Casimir inequalities for the spin-(2, ½) Heisenberg dimerized J₁–J₂ chain

Each cell n ∈ ℤ has spins aₙ and bₙ of lengths 2 and ½ (ħ = 1), and

H = Σₙ [4 aₙ·bₙ + 3 bₙ·aₙ₊₁ + 2 (aₙ·aₙ₊₁ + bₙ·bₙ₊₁)].

Bound the ground-state energy per cell, e, in exact rationals by adding angular momenta.

Bounds and percentage ranges are rounded outwards (lower ends down, upper ends up), but a fraction's decimal after ≈ is rounded to the nearest. The gap and percentages come from the printed bounds.

Averaged over n, let x = ⟨aₙ·bₙ⟩, y = ⟨bₙ·aₙ₊₁⟩, z = ⟨aₙ·aₙ₊₁⟩ and u = ⟨bₙ·bₙ₊₁⟩, so that e = 4x + 3y + 2z + 2u. A block here is two groups of spins, with one coupling inside each and one between them. The pairs in a group of total length A add up to [A(A + 1) − Σs(s + 1)]/2, and groups of lengths A ≥ B have a scalar product in [−B(A + 1), AB]. A block's lowest level is a linear inequality on the means, and a linear program combines these.

Single bonds give x ≥ −3/2, y ≥ −3/2, z ≥ −6 and u ≥ −3/4, so e ≥ −6 − 9/2 − 12 − 3/2 = −24.

Blocks of three spins:
- (a₁ + b₁ + a₂)² ≥ 3/4 (spin ½ or more) puts its three pairs' sum at or above (3/4 − 2×6 − 3/4)/2, so x + y + z ≥ −6 (the last optimum had −9).
- With a₁ + a₂ of length 0, 1, 2, 3 or 4, 4 b₁·(a₁ + a₂) + a₁·a₂ is at least −6, −9, −9, −8 or −6, so 4x + 4y + z ≥ −9 (was −18).
- With b₁ + b₂ of length 0 or 1, a₂·(b₁ + b₂) + 3 b₁·b₂ is at least 0 − 9/4 = −9/4 or −3 + 3/4 = −9/4, so x + y + 3u ≥ −9/4 (was −21/4).
- With b₁ + a₂ of length 3/2 or 5/2, 5 b₂·(b₁ + a₂) + b₁·a₂ is at least −25/4 − 3/2 = −31/4 or −35/4 + 1 = −31/4, so 5x + y + 5u ≥ −31/4 (was −51/4).
Then e = (11/6)(x + y + z) + (1/6)(4x + 4y + z) + (1/4)(x + y + 3u) + (1/4)(5x + y + 5u) ≥ −11 − 3/2 − 9/16 − 31/16 = −15. An optimal point is x = −7/6, y = 1/6, z = −5, u = −5/12.

Blocks of four spins:
- With b₁ + a₂ of length 3/2 or 5/2, 5 (a₁ + b₂)·(b₁ + a₂) + 7 b₁·a₂ is at least −105/4 − 21/2 = −147/4 or −175/4 + 7 = −147/4, so 10x + 7y + 5z + 5u ≥ −147/4 (was −451/12).
Then e = (7/27)(x + y + z) + (2/27)(4x + 4y + z) + (1/3)(10x + 7y + 5z + 5u) + (1/9)(x + y + 3u) ≥ −14/9 − 2/3 − 49/4 − 1/4 = −265/18 ≈ −14.7222. An optimal point is x = −8/9, y = −1/9, z = −5, u = −5/12. Such blocks of five or six gain nothing in x, y, z and u alone.

Bring in the uncoupled p = ⟨aₙ·bₙ₊₁⟩, which must cancel in the end:
- With a₁ + a₂ + b₂ of length ½, 3/2, 5/2, 7/2 or 9/2, 3 b₁·(a₁ + a₂ + b₂) + a₁·a₂ + a₁·b₂ + a₂·b₂ is at least −33/4, −33/4, −29/4, −21/4 or −9/4, so 4x + 3y + z + 3u + p ≥ −33/4.
- With a₂ + b₂ of length 3/2 or 5/2, (a₁ + a₃)·(a₂ + b₂) + 2 a₂·b₂ is at least −15/2 − 3 = −21/2 or −25/2 + 2 = −21/2, so 2x + y + 2z + p ≥ −21/2.
- a₁·b₂ ≤ ½×2, so p ≤ 1.
Then e = (2/3)(x + y + z) + (2/3)(4x + 3y + z + 3u + p) + (1/3)(2x + y + 2z + p) − p ≥ −4 − 11/2 − 7/2 − 1 = −14. An optimal point is x = −1/2, y = −1/2, z = −5, u = −1/4, p = 1.

Bring in the uncoupled q = ⟨bₙ·aₙ₊₂⟩ and r = ⟨aₙ·aₙ₊₂⟩, which must cancel in the end:
- Of the 15 choices of length for b₁ + a₂ + b₂ and a₁ + a₃, 3 (a₁ + a₃)·(b₁ + a₂ + b₂) + 7 (b₁·a₂ + b₁·b₂ + a₂·b₂) + a₁·a₃ is least at (1, 2), (1, 3) and (2, 4), the first giving −9 − 77/4 − 3 = −125/4, so 10x + 10y + 6z + 7u + 3p + 3q + r ≥ −125/4.
- Of the 10 choices of length for a₁ + b₁ + a₃ and a₂ + b₂, 35 (a₂ + b₂)·(a₁ + b₁ + a₃) + 15 (a₁·b₁ + a₁·a₃ + b₁·a₃) + 71 a₂·b₂ is least at (5/2, 3/2), (7/2, 3/2) and (9/2, 5/2), the first giving −735/4 − 30 − 213/2 = −1281/4, so 86x + 70y + 70z + 35u + 35p + 15q + 15r ≥ −1281/4.
- With a₁ + b₁ and b₂ + a₃ of lengths (3/2, 3/2), (3/2, 5/2), (5/2, 3/2) or (5/2, 5/2), −5 (a₁ + b₁)·(b₂ + a₃) + 5 a₁·b₁ + 3 b₂·a₃ is at least −45/4 − 15/2 − 9/2 = −93/4, −75/4 − 15/2 + 3 = −93/4, −75/4 + 5 − 9/2 = −73/4 or −125/4 + 5 + 3 = −93/4, so 5x + 3y − 5u − 5p − 5q − 5r ≥ −93/4.
- b₂·(b₁ + a₂ + b₃) ≥ −½×(3 + 1), so x + 2u ≥ −2.
- With b₁ + b₂ of length 0 or 1, −a₃·(b₁ + b₂) + 2 b₁·b₂ is at least 0 − 3/2 = −3/2 or −2 + 1/2 = −3/2, so −y + 2u − q ≥ −3/2.
Then e = (724/1947)(4x + 3y + z + 3u + p) + (50/1947)(10x + 10y + 6z + 7u + 3p + 3q + r) + (41/1947)(86x + 70y + 70z + 35u + 35p + 15q + 15r) + (133/1947)(5x + 3y − 5u − 5p − 5q − 5r) + (67/649)(x + 2u) + (100/1947)(−y + 2u − q) − (548/649)p ≥ −181/59 − 3125/3894 − 17507/2596 − 4123/2596 − 134/649 − 50/649 − 548/649 = −25954/1947 ≈ −13.3303.

All two-group blocks of up to six among seven consecutive spins (ordered a₁, b₁, a₂, …), with 12 unknowns, give e ≥ −1807/136 ≈ −13.2868 from 8 inequalities, a separate certificate that is not printed. The uncoupled p, q and r were picked with hindsight, by trying subsets of the means in this program's certificate.

From above, take products of blocks in which two groups at full length are coupled to their least total spin. The projection theorem gives the moments, and a bond between blocks has their product. Periods of 1, 2, 3 and 4 cells were searched.
- Single spins, repeated every two cells: point a₁, b₂ up and b₁, a₂ down. Then x = −1, y = 1, z = −4 and u = −1/4, so e ≤ −19/2 = −9.5.
- Pairs, repeated every two cells: couple a₁ with b₁ to total spin 3/2, pointing up, so that ⟨a₁·b₁⟩ = −3/2, ⟨aᶻ₁⟩ = 9/5 and ⟨bᶻ₁⟩ = −3/10; likewise a₂ with b₂, pointing down. Then x = −3/2, y = 27/50, z = −81/25 and u = −9/100, so e ≤ −276/25 = −11.04.
- Up to four spins: nothing lower was found.

Numerically, locally translation-invariant density matrices on 7 spins certify e ≥ −12.790 (1 s for the best cluster tried), and a matrix-product state of bond dimension 32 certifies e ≤ −12.492 (2 s). The gap between the rational bounds −1807/136 (from all two-group blocks) and −276/25 is 2.25, about 18% of |e| ≈ 12.492. By the numerical bounds, the rational lower bound's own error is 22 to 36% of that gap.

The matrix-product state has x = −1.423, y = 0.711, z = −4.262, u = −0.205, p = 0.852, q = −0.391 and r = 2.777 (uncertified). Its excess over −25954/1947, which includes its own error, is the sum of each inequality's slack times its multiplier:

inequality | slack | multiplier | product
4x + 3y + z + 3u + p ≥ −33/4 | 0.666 | 724/1947 | 0.248
10x + 10y + 6z + 7u + 3p + 3q + r ≥ −125/4 | 1.283 | 50/1947 | 0.033
86x + 70y + 70z + 35u + 35p + 15q + 15r ≥ −1281/4 | 7.737 | 41/1947 | 0.163
5x + 3y − 5u − 5p − 5q − 5r ≥ −93/4 | 3.103 | 133/1947 | 0.212
x + 2u ≥ −2 | 0.167 | 67/649 | 0.017
−y + 2u − q ≥ −3/2 | 0.770 | 100/1947 | 0.040
p ≤ 1 | 0.148 | 548/649 | 0.125

These products, from the rounded means, add up to 0.838.